Electrons at fillings 1/4, 2/5 and 3/5 of bilayer graphene's N = 2 Landau level, near a stronger dielectric

Spin-polarized electrons on the infinite plane are confined to bilayer graphene's N = 2 Landau level, with ν particles per flux quantum. Lengths are in magnetic lengths ℓ, and energies in e²/ℓ. A half-space with 3 times the host's permittivity begins at distance 0.5, which gives each unit charge an image −0.5. The pair potential is v(r) = 1/r − 0.5/√(r² + 1), with transform v̂(k) = 2π(1 − 0.5 exp(−k))/k. The level's form factor is F = 1 − (1/2)x + (1/16)x², with x = k². We bound ε, the least interaction energy per particle less the uniform mean field, in this projected model.

Bounds are rounded outwards: lower ones and their terms down, and upper ones (the trial states' energies) up. Gaps and percentages come from the printed numbers.

The guiding centres Rⱼ have a structure factor s = ⟨|Σⱼ exp(ik·Rⱼ)|²⟩/N ≥ 0, averaged over angles and without the mean density's peak. Write x = k² and [f] = ∫s f exp(−x/2) dx. A particle has on average aₘ = 2ν − 2(−1)ᵐ + [Lₘ] ≥ 0 partners of relative angular momentum m, with Laguerre's Lₘ(x). The statistics make aₘ = 0 for even m. Pairs of holes can't be negative in number either, so aₘ ≥ 8 − 4/ν for odd m. With U = (1 − (1/2)x + (1/16)x²)² v̂/(4π), ε = ε₀ + [U]/2, where ε₀ = −½∫U exp(−x/2) dx = −0.25614, rounded down. Since s ≥ 0, any W ≤ U has [W] ≤ [U]. A certificate is a W whose moment the constraints bound from below. Interval arithmetic proves each inequality for all x > 0.

Those are the pair constraints. For three-fermion operators O, ⟨O†O + OO†⟩ ≥ 0 gives matrix conditions on the same unknowns. T2 is for a pair with odd m and a hole with angular momentum j about it, up to some m + j. Its diagonal is aₘ/4 + [ψ] ≥ 1, where ψ = 2(i!/(i + l)!) xˡ Lᵢ⁽ˡ⁾(x)² exp(−x/2), i = min(m, j) and l = |m − j|. T1 is for three particles, up to some total angular momentum, and starts with 3a₁ + a₃ ≥ 16 − 16/(3ν).

ν = 1/4.
W = 0.1422L₀ + 0.0785L₁ + 0.0483L₂ + 0.0093L₃ + 0.0157L₄ + 0.0021L₅ = 0.2961 − 0.2763x + 0.1914x²/2 − 0.0931x³/6 + 0.0262x⁴/24 − 0.0021x⁵/120 ≤ U

x | 0.5 | 1 | 1.9 | 4 | 6.6 | 10 | 15.5
U | 0.3123 | 0.1291 | 0.0241 | 0 | 0.0334 | 0.7835 | 8.592
W | 0.1800 | 0.1011 | 0.0240 | −0.0094 | 0.0325 | 0.7531 | 8.578

So [W] = 0.2326 − 0.5922ν + 0.0785a₁ + 0.0093a₃ + 0.0021a₅, and ε ≥ −0.25614 + 0.04227 = −0.21387.

ν = 2/5.
W = 0.0768L₀ + 0.0397L₁ + 0.0278L₂ + 0.0118L₄ + 0.001L₅ = 0.1571 − 0.1475x + 0.1086x²/2 − 0.0572x³/6 + 0.0168x⁴/24 − 0.001x⁵/120 ≤ U

x | 0.5 | 1 | 2 | 2.7 | 4 | 6.8 | 10 | 15
U | 0.3123 | 0.1291 | 0.0194 | 0.0031 | 0 | 0.0443 | 0.7835 | 7.307
W | 0.0958 | 0.0551 | 0.0140 | 0.0031 | −0.0036 | 0.0429 | 0.7454 | 7.096

So [W] = 0.1514 − 0.3142ν + 0.0397a₁ + 0.001a₅, and ε ≥ −0.25614 + 0.01286 = −0.24328.

ν = 3/5. Use the same certificate.

So [W] ≥ 0.01714 + 0.0397(a₁ − 4/3) + 0.001(a₅ − 4/3), and ε ≥ −0.25614 + 0.00857 = −0.24757.

Upper bounds come from Hartree–Fock states. Uniform occupation gives νε₀, and each density wave adds its direct energy less its exchange. One crystal that converged poorly is left out.

State | ν = 1/4 | ν = 2/5 | ν = 3/5
uniform occupation | −0.0640 | −0.1024 | −0.1536
stripes | −0.1689 (period 4.8) | −0.1959 (period 4.2) | −0.2159 (period 4.2)
triangular Wigner crystal | −0.1940 | −0.2098 | −0.2253 (of holes)
triangular crystal of 2-particle bubbles | −0.1483 | −0.1951 | −0.2155 (of holes)
triangular crystal of 3-particle bubbles | −0.1016 | −0.1734 | −0.2010 (of holes)
triangular crystal of 4-particle bubbles | – | −0.1499 | −0.1853 (of holes)

Optimized lower bounds follow, first from the pair constraints up to a given m, and last with one group of them left out.

Constraints | ν = 1/4 | ν = 2/5 | ν = 3/5 | Time
s ≥ 0 alone | −0.2562 | −0.2562 | −0.2562 | –
m ≤ 1 | −0.2536 | −0.2561 | −0.2561 | 0.06 s
m ≤ 3 | −0.2324 | −0.2521 | −0.2534 | 0.2 s
m ≤ 5 | −0.2137 | −0.2430 | −0.2474 | 0.07 s
m ≤ 7 | −0.2137 | −0.2423 | −0.2469 | 0.06 s
m ≤ 11 | −0.2131 | −0.2422 | −0.2469 | 0.1 s
m ≤ 15 | −0.2126 | −0.2421 | −0.2468 | 0.2 s
m ≤ 19 | −0.2125 | −0.2420 | −0.2468 | 0.1 s
pairs and T1 to 15 | −0.2125 | −0.2416 | −0.2465 | 0.2 s
pairs and T2 to 4 | −0.2125 | −0.2420 | −0.2468 | 0.1 s
pairs and T2 to 10 | −0.2111 | −0.2364 | −0.2430 | 0.5 s
pairs and T1 to 15 and T2 to 16 | −0.2071 | −0.2350 | −0.2420 | 1.4 s
m ≤ 19 without the statistics' zeros | −0.2132 | −0.2426 | −0.2471 | –
m ≤ 19 without aₘ ≥ 0 | −0.2528 | −0.2534 | −0.2468 | –
m ≤ 19 without hole pairs | – | – | −0.2544 | –

With gaps relative to the best trial state's gain over uniform occupation:
At ν = 1/4, −0.2071 ≤ ε ≤ −0.1940 (10%); T1 and T2 close 29% of the gap that pairs leave.
At ν = 2/5, −0.2350 ≤ ε ≤ −0.2098 (23%); T1 and T2 close 22% of the gap that pairs leave.
At ν = 3/5, −0.2420 ≤ ε ≤ −0.2253 (23%); T1 and T2 close 22% of the gap that pairs leave.

The first amplitudes at the relaxations' optima are uncertified, and 0 means under 0.0005.

m | 1 | 3 | 5 | 7
pseudopotential Vₘ | 0.289 | 0.166 | 0.124 | 0.0999
ν = 1/4: aₘ with pair constraints | 0 | 0 | 0.60 | 5.27
with T1 and T2 | 0 | 0.14 | 1.90 | 0.93
in the best trial state | 0.06 | 0.54 | 1.42 | 1.78
ν = 2/5: aₘ with pair constraints | 0 | 2.82 | 0.91 | 4.28
with T1 and T2 | 0.05 | 3.03 | 1.66 | 0.71
in the best trial state | 0.58 | 2.01 | 2.11 | 1.28
ν = 3/5: aₘ with pair constraints | 1.33 | 3.22 | 1.94 | 4.18
with T1 and T2 | 1.37 | 3.35 | 2.44 | 1.81
in the best trial state | 1.72 | 2.67 | 2.74 | 2.19